A Peierls distortion of the Hubbard model on a chain with pentagons and four sites per cell at n = 1

Spin-½ electrons move on an infinite one-dimensional lattice with sites A, B, C and D in each cell. Each cell's bonds, with the far end's cell offset in brackets, are of three types:
  α: A–B, B–C
  β: A–D, D–C(1)
  γ: D–D(1)
Coordination numbers are 2 for A, B and C, and 4 for D.

  H = −Σ_bonds t T_ij + Σ_sites U d_i,

with T_ij = Σ_σ (c†_iσ c_jσ + h.c.), n_i = n_i↑ + n_i↓ and d_i = n_i↑ n_i↓. Here t = 1 and U = 1. There is n = 1 electron per site, and e is the ground-state energy per site. A static distortion multiplies t by 1 + u on A–D, and by 1 − u on D–C(1), at an elastic cost Ku² per site, with |u| ≤ 1. For which K does the minimum of Φ = e(u) + Ku² provably lie at u ≠ 0, and where?

Bounds on e, Φ and |u| are rounded outwards (lower ones down, upper ones up), and the limits on K down. Gaps come from the printed numbers.

Lower bounds come from Anderson's argument. In a symmetry-averaged state equivalent terms have equal means, so one cell of H − μ Σ n_i has the same mean as any cluster operator h with the same total coefficient for each type of term. That mean is at least the lowest level of h over all particle numbers, or the sum of these if several clusters share h. The equivalent sites are A ~ C. At u ≠ 0 only the symmetries that keep the distortion count, so some types split. The coefficients are optimized on the sites A0 B0 C0 D0 (I) and D0 A1 C1 D1 (II), and then on D0 A1 D1 A2 B2 C2 D2, there with T_ij and S_i·S_j allowed on further pairs (S_i the spin at i), in 2 s a point. Sites are named by position, so B1 is site B of cell 1. Upper bounds are from matrix-product states of bond dimension up to 56. The gap between the two is given relative to the energy 1.150 that the undistorted trial state gains over uncorrelated sites, filled at random so as to minimize just the on-site terms. These have energy 0.

At u = 0, with sites numbered from 1 as listed, the coefficients on four sites, at μ = 0.66, round to
  h on I = −1.5 T_12 − 0.5 T_23 − T_14 + 1.55 d_1 + 0.15 d_3 + d_2 + 0.03 d_4 − 0.94 n_1 − 0.23 n_3 − 0.66 n_2 − 0.17 n_4.
  h on II = −(T_13 + T_24)/2 − T_14 + 0.3(d_2 + d_3)/2 + 0.97(d_1 + d_4)/2 − 0.15(n_2 + n_3)/2 − 0.49(n_1 + n_4)/2.
With 0, 1, 2, … electrons the lowest levels are about 0.00, −2.59, −4.70, −5.18, −5.603, −5.49, −5.32, −3.53, −1.27 on I; 0.00, −1.43, −2.69, −2.95, −3.165, −2.95, −2.69, −1.44, −0.01 on II. The proved minima give e ≥ [−5.6033 − 3.1652 + 0.66 × 4]/4 ≥ −1.533.

At u = 0.5, the coefficients on four sites, at μ = 0.48, round to
  h on I = −T_12 − 0.49 T_14 − T_23 + 0.77 d_1 + d_2 + 0.65 d_3 − 0.13 d_4 − 0.36 n_1 − 0.48 n_2 − 0.31 n_3 + 0.08 n_4.
  h on II = −1.01 T_24 − 0.5 T_13 − T_14 + 0.23 d_2 + 0.35 d_3 + 0.3 d_1 + 0.83 d_4 − 0.12 n_2 − 0.17 n_3 − 0.15 n_1 − 0.41 n_4.
The levels are about 0.00, −1.86, −3.42, −3.82, −4.124, −3.79, −3.35, −1.75, 0.15 on I; 0.00, −1.74, −3.26, −3.72, −4.067, −3.72, −3.26, −1.73, 0.01 on II. The proved minima give e ≥ [−4.1243 − 4.0675 + 0.48 × 4]/4 ≥ −1.568.

The table's other lower bounds, including all those on 7 sites, come from separate certificates that are not shown. Unless stated otherwise, what follows uses the better lower bound in each row.
u | lower bound, 4 sites | lower bound, 7 sites | upper bound | gap
0 | −1.533 | −1.181 | −1.150 | 2.7%
0.1 | −1.568 | −1.191 | – | –
0.2 | −1.568 | −1.204 | −1.165 | 3.4%
0.3 | −1.568 | −1.222 | −1.182 | 3.5%
0.4 | −1.568 | −1.247 | −1.204 | 3.7%
0.5 | −1.568 | −1.276 | −1.231 | 3.9%
0.6 | −1.569 | −1.310 | −1.262 | 4.2%
0.8 | −1.569 | −1.386 | −1.334 | 4.5%
1 | −1.571 | −1.468 | – | –

The lattice distorts if some trial state has Φ below the lower bound at u = 0:
  u = 0.2: −1.165 is too high
  u = 0.3: (−1.181 + 1.182)/0.3² proves it for K < 0.011
  u = 0.4: (−1.181 + 1.204)/0.4² proves it for K < 0.143
  u = 0.5: (−1.181 + 1.231)/0.5² proves it for K < 0.200
  u = 0.6: (−1.181 + 1.262)/0.6² proves it for K < 0.225
  u = 0.8: (−1.181 + 1.334)/0.8² proves it for K < 0.239
So u ≠ 0 for every K < 0.239. The bound from four sites would prove nothing. If the trial energy at u = 0 were exact, the limit would be 0.375.

A symmetry reverses u, and e is concave in u since H is linear in it. So between grid points e lies above the chords of the lower bounds. At K = 0.19 the best trial state has Φ ≤ −1.334 + 0.19 × 0.8² ≤ −1.212.
range of u | slope of the chord | Φ is at least | verdict
0 to 0.1 | −0.1 | −1.190 | excluded
0.1 to 0.2 | −0.13 | −1.197 | excluded
0.2 to 0.3 | −0.18 | −1.205 | excluded
0.3 to 0.4 | −0.25 | −1.217 | possible
0.4 to 0.5 | −0.29 | −1.229 | possible
0.5 to 0.6 | −0.34 | −1.242 | possible
0.6 to 0.8 | −0.38 | −1.265 | possible
0.8 to 1 | −0.41 | −1.278 | possible
Solving for the crossings, and rounding outwards, leaves 0.35 ≤ |u| ≤ 1.

At K = 0.13, u = 0.8 gives Φ ≤ −1.250, which leaves 0.53 ≤ |u| ≤ 1. At K = 0.4, u = 0 gives Φ ≤ −1.150, which leaves |u| ≤ 0.72. At K = 1, u = 0 gives Φ ≤ −1.150, which leaves |u| ≤ 0.26.